Delsarte–Yudin bounds for 79 axes on ℝP³ with the Coulomb repulsion 1/r

N = 79 undirected axes in ℝ⁴ act as classical particles. Two at an angle θ have the distance r = sin θ. (As unit quaternions they are orientations of a rigid body, and θ is half the rotation angle.) The energy E sums 1/r over all 3081 pairs, and E₀ is its minimum.

Bounds are rounded outwards (lower ones down, upper ones up). Gaps come from the printed bounds, and shares of the gap are rounded so that they add up.

With t = cos²θ, a pair has f(t) = 1/(1 − t)^(1/2). The zonal polynomials of ℝP³ are P₁ = (4t − 1)/3, P₂ = (16t² − 12t + 1)/5, P₃ = (64t³ − 80t² + 24t − 1)/7, P₄ = (256t⁴ − 448t³ + 240t² − 40t + 1)/9, P₅ = (1024t⁵ − 2304t⁴ + 1792t³ − 560t² + 60t − 1)/11, P₆ = (4096t⁶ − 11264t⁵ + 11520t⁴ − 5376t³ + 1120t² − 84t + 1)/13, … By the addition theorem, each structure factor S_k = 1 + (2/79) Σ_pairs P_k(t) is a sum of squares. For h = Σ c_k P_k,
E = 3120.5 c₀ − 39.5 h(1) + Σ_pairs (f − h) + 39.5 Σ_(k≥1) c_k S_k,
so E₀ ≥ 3120.5 c₀ − 39.5 h(1) if h ≤ f and c₁, c₂, … ≥ 0.

Where should h touch f? The uniform moments are ⟨t^j⟩ = 1/4, 1/8, 5/64, 7/128, 21/512, 33/1024, … If S₁ to S_m vanished, a particle's 78 partners would have Σ t^j = 79⟨t^j⟩ − 1 = 75/4, 71/8, 331/64, 425/128, 1147/512, 1583/1024, … up to j = m. Rule m, the Gauss or Radau quadrature for these sums, puts w partners at each root t of a polynomial. As f's derivatives are nonnegative, its Hermite interpolant there is an h ≤ f. Each has c_k ≥ 0, and proves E₀ ≥ 39.5 Σ w f. The last column is the rule's own 1 + Σ w P_(m+1)(t), which no real configuration can make negative. All entries are calculated from the unrounded t and w.
m | polynomial | t (w) | f(t) | lower bound | S_(m+1)
1 | 104t − 25 | 0.240 (78) | 1.147 | 3535 | −14
2 | t(150t − 71) | 0 (38.39), 0.473 (39.61) | 1.000, 1.378 | 3672.3 | −8.9
3 | 1104t² − 768t + 59 | 0.088 (55.12), 0.608 (22.88) | 1.047, 1.597 | 3722.6 | −5.6
4 | t(944t² − 848t + 141) | 0 (24.65), 0.220 (38.06), 0.678 (15.29) | 1.000, 1.132, 1.762 | 3740.51 | −2.8
5 | 2816t³ − 2960t² + 720t − 23 | 0.038 (37.82), 0.309 (27.75), 0.705 (12.43) | 1.019, 1.203, 1.841 | 3744.91 | 0.69
At m = 6, the rule has a root outside (0, 1). Rule 5 has S₇ = 6.5, S₈ = −3.3, S₉ = 1.2, S₁₀ = 0.97, S₁₁ = 1.2.

For an explicit h of degree 5, round the nodes to 0.05, 0.05, 0.3, 0.3, 0.7, 0.7 (doubled where h is tangent). Calculated unrounded and shown to 5 decimals, f's divided differences are
order 0: 1.02598, 1.02598, 1.19523, 1.19523, 1.82574, 1.82574
order 1: 0.53999, 0.677, 0.85373, 1.57628, 3.0429
order 2: 0.54805, 0.70693, 1.80637, 3.66655
order 3: 0.63554, 1.69144, 4.65045
order 4: 1.62446, 4.55232
order 5: 4.5044
h = 1.02598 + 0.53999(t − 0.05) + 0.54805(t − 0.05)² + 0.63554(t − 0.05)²(t − 0.3) + 1.62446(t − 0.05)²(t − 0.3)² + 4.5044(t − 0.05)²(t − 0.3)²(t − 0.7)
= 0.99953 + 0.5229t + 0.01342t² + 2.39249t³ − 4.68169t⁴ + 4.5044t⁵
= 1.24757 + 1.06056 P₁ + 0.75953 P₂ + 0.44329 P₃ + 0.19171 P₄ + 0.04839 P₅.
Here f − h = (t − 0.05)²(t − 0.3)²(t − 0.7)² f⁽⁶⁾(ξ)/720 ≥ 0, h(1) = 3.75105 and E₀ ≥ 3744.8.

Rule 5 violates S₈ ≥ 0. Linear programs go further, with h ≤ f proved in interval arithmetic.
degree | k > 5 held at S_k ≈ 0 | nearest shells t (w) with w ≥ 0.01, uncertified | lower bound | next S_k ≤ −0.002 (k ≤ 20) | seconds
8 | 8 | 0.07 (28.65), 0.327 (25.02), 0.708 (12.09) | 3745.21 | S₉ = −2.3 | 0.03
9 | 8, 9 | 0.154 (17.24), 0.357 (19.9), 0.711 (11.71) | 3745.46 | S₁₀ = −0.79 | 0.03
10 | 8, 9, 10 | 0.203 (15.68), 0.374 (16.59), 0.712 (11.58) | 3745.533 | S₁₃ = −0.83 | 0.04
13 | 8, 9, 10, 13 | 0.211 (15.19), 0.376 (16.13), 0.712 (11.57) | 3745.537 | S₁₆ = −0.68 | 0.06
20 | 8, 9, 10, 13, 16, 19 | 0.214 (14.81), 0.376 (16), 0.712 (11.57) | 3745.538 | – | 0.05

The best of 1000 numerical descents has, numerically, 79 inequivalent sites, with t from 0 to 0.791. Its verified energy gives 3745.538 ≤ E₀ ≤ 3746.514. Random positions average 3922.9, so the correlation energy (the amount that the upper bound saves) is 176.4. Relative to the correlation energy, the gap is 120% at degree 1, 42% at 2, 14% at 3, 3.4% at 4, 0.91% at 5, 0.74% at 8, 0.60% at 9, 0.56% at 10, 0.55% at 13 and 0.55% at 20.

Of the remaining gap of 0.976, Σ (f − h) supplies 59.7% (all shares are uncertified, and from unrounded values). Here the trial's pairs are assigned to the relaxed optimum's nearest shell in t:
r | partners, relaxed | partners, trial | share of gap
0.537 | 11.6 | 12.1 | 56.3%
0.790 | 16.0 | 14.33 | 3.3%
0.887 | 14.8 | 15.11 | 0.1%
0.961 | 8.89 | 10.84 | under 0.1%
0.982 | 17.7 | 12.89 | under 0.1%
0.998 | 9.08 | 12.73 | under 0.1%
The S_k supply 40.3%, with 0.7% from those that the next table leaves out. Forbidding P_k at degree 20 adds the last column to the relative gap. A 0 means zero within the solvers' tolerance.
k | c_k | relaxed S_k | trial S_k | share of gap | loss
1 | 1.06 | 0 | 0.00013 | 0.6% | 325%
2 | 0.766 | 0 | 0.00034 | 1.1% | 103%
3 | 0.450 | 0 | 0.0010 | 1.9% | 36%
4 | 0.199 | 0 | 0.0036 | 2.9% | 12%
5 | 0.0523 | 0 | 0.037 | 7.8% | 2.4%
6 | 0 | 1.6 | 2.0 | 0% | 0
7 | 0 | 3.7 | 2.7 | 0% | 0
8 | 0.00902 | 0 | 0.23 | 8.5% | 0.26%
9 | 0.00852 | 0 | 0.23 | 8.0% | 0.18%
10 | 0.00293 | 0 | 0.74 | 8.8% | 0.033%

No slack term can exceed the gap, so a ground state has every r ≥ 0.23 (by interval bounds on the last f − h; the trial's least is 0.457) and S₁ ≤ 0.976/(39.5c₁) ≤ 0.024.